Bounds on the magnetization curve of the spin-3/2 Heisenberg antiferromagnet on the stacked kagome lattice, J = (2/3, 1)

Spins 3/2 sit on the infinite stacked kagome lattice (identical layers directly above each other). Its 3D cell has three sites (A1 to A3), and A2(0,1,0) is A2 shifted by (0,1,0) cells. Each cell's nine bonds form two symmetry classes:
class 1, J₁ = 2/3: A1–A2, A1–A2(0,1,0), A1–A3, A1–A3(−1,1,0), A2–A3, A2–A3(−1,0,0) (in a layer, making sheets)
class 2, J₂ = 1: A1–A1(0,0,1), A2–A2(0,0,1), A3–A3(0,0,1) (between layers, making chains)
H = Σ J Sᵢ·Sⱼ − h Σ Sᶻᵢ counts each bond once, with ħ = 1. Bound the ground-state energy per site e at every h ≥ 0, and the field h* at which all spins become polarized.

Decimal bounds and ranges are rounded outwards (lower ends down, upper ends up). Gaps come from the rounded bounds.

Let c₁, c₂ be the mean of ⟨S·S⟩ over each class, and m that of ⟨Sᶻ⟩. Then e = (4/3)c₁ + c₂ − hm. A piece with total spin T has Tᶻ ≤ T, so any rising line under its levels, plotted against T, is an operator inequality in Tᶻ. Averaged over the piece's symmetry copies, it holds for these means in any state. S₁, S₂, … are a piece's spins as listed, and a sum of spins shares its letter with its quantum number.

The bond A1–A2 has levels −15/4, −11/4, −3/4, 9/4 at T = 0, 1, 2, 3, so c₁ ≥ max[−15/4, 2m − 15/4, 4m − 19/4, 6m − 27/4].
The bond A1–A1(0,0,1) likewise gives c₂ ≥ max[−15/4, 2m − 15/4, 4m − 19/4, 6m − 27/4].
(a) On the triangle {A1, A2, A3}, T = S₁+S₂+S₃ gives S₁·S₂ + S₁·S₃ + S₂·S₃ = (1/2)T(T+1) − 45/8. Its lowest level for each T is −21/4, −15/4, −5/4, 9/4, 27/4 at T = 1/2, 3/2, 5/2, 7/2, 9/2, and Tᶻ averages to 3m. So
  3c₁ ≥ max[−21/4, (9/2)m − 6, (15/2)m − 15/2, (21/2)m − 10, (27/2)m − 27/2].
(b) On the 5-site piece {A1, A1(0,0,1), A1(0,0,−1), A2, A3}, K = S₄+S₅, L = S₂+S₃+K and T = S₁+L give 4S₁·L + 3S₄·S₅ = 2T(T+1) − 2L(L+1) + (3/2)K(K+1) − 75/4. Its lowest level for each T is −117/4, −141/4, −153/4, −153/4, −141/4, −53/4, 51/4, 171/4 at T = 1/2, 3/2, 5/2, 7/2, 9/2, 11/2, 13/2, 15/2, and Tᶻ averages to 5m. So
  11c₁ + 8c₂ ≥ max[−153/4, 15m − 195/4, 110m − 537/4, 130m − 625/4, 150m − 729/4].

Minimizing e under these, with c₁ ≤ 9/4, c₂ ≤ 9/4 and |m| ≤ 3/2, gives a broken line:
h | optimal c₁, c₂ | optimal m | e ≥
0 to 2/33 | −3/4, −15/4 | 0 | −19/4
2/33 to 4 | −71/52, −151/52 | 11/26 | −737/156 − (11/26)h
4 to 22/3 | −5/4, −11/4 | 1/2 | −53/12 − (1/2)h
22/3 to 26/3 | −5/12, −17/12 | 5/6 | −71/36 − (5/6)h
26/3 to 32/3 | 1/6, −3/4 | 1 | −19/36 − h
32/3 to 12 | 3/4, 1/4 | 7/6 | 5/4 − (7/6)h
above 12 | 9/4, 9/4 | 3/2 | 21/4 − (3/2)h
As e is concave in h, and its slope is at least −3/2, only the corners need proof, each by a positive combination of the inequalities. For example:
  h = 0: e = (1/33)c₂ + (4/33)(11c₁ + 8c₂) ≥ −5/44 − 51/11 = −19/4
  h = 22/3: e = (c₂ − 4m) + (2/3)(2c₁ − 5m) ≥ −19/4 − 10/3 = −97/12
  h = 12: e = (c₂ − 6m) + (2/3)(2c₁ − 9m) ≥ −27/4 − 6 = −51/4

Trial states give upper bounds. In the cone state the spins have azimuth 0° at A1, 120° at A2, 240° at A3, advancing by 0°, 0° and 180° per cell along the axes, and one polar angle θ. So e ≤ −(15/4) sin²θ + (21/4) cos²θ − (3/2)h cos θ, which is least at cos θ = (1/12)h, up to 1.
State 1 has all spins up: c₁ = 9/4, c₂ = 9/4 and m = 3/2, so e ≤ 21/4 − (3/2)h.

The pieces are added one at a time below. Gaps are relative to 3.750, the size of the trial energy at h = 0. The last column is what the inequalities allow once e is at most the trial energy, before that is rounded.
h | e ≥ from bonds | with (a) | with (b) | e ≤ | gap | m over its saturated value
0 | −8.750 | −6.084 | −4.750 | −3.750 (cone) | 27% | ≤ 0.40
2 | −8.750 | −6.084 | −5.571 | −4.000 (cone) | 42% | ≤ 0.52
4 | −8.750 | −6.417 | −6.417 | −4.750 (cone) | 44% | ≤ 0.64
6 | −9.417 | −7.417 | −7.417 | −6.000 (cone) | 38% | 0.14 to 0.75
8 | −10.417 | −8.639 | −8.639 | −7.750 (cone) | 24% | 0.25 to 0.84
10 | −11.750 | −10.528 | −10.528 | −10.000 (cone) | 14% | 0.47 to 0.92

Above h = 12 the lower bound equals the polarized state's energy, so h* ≤ 12. The cone is lower than that state up to h = 12. So h* = 12 exactly.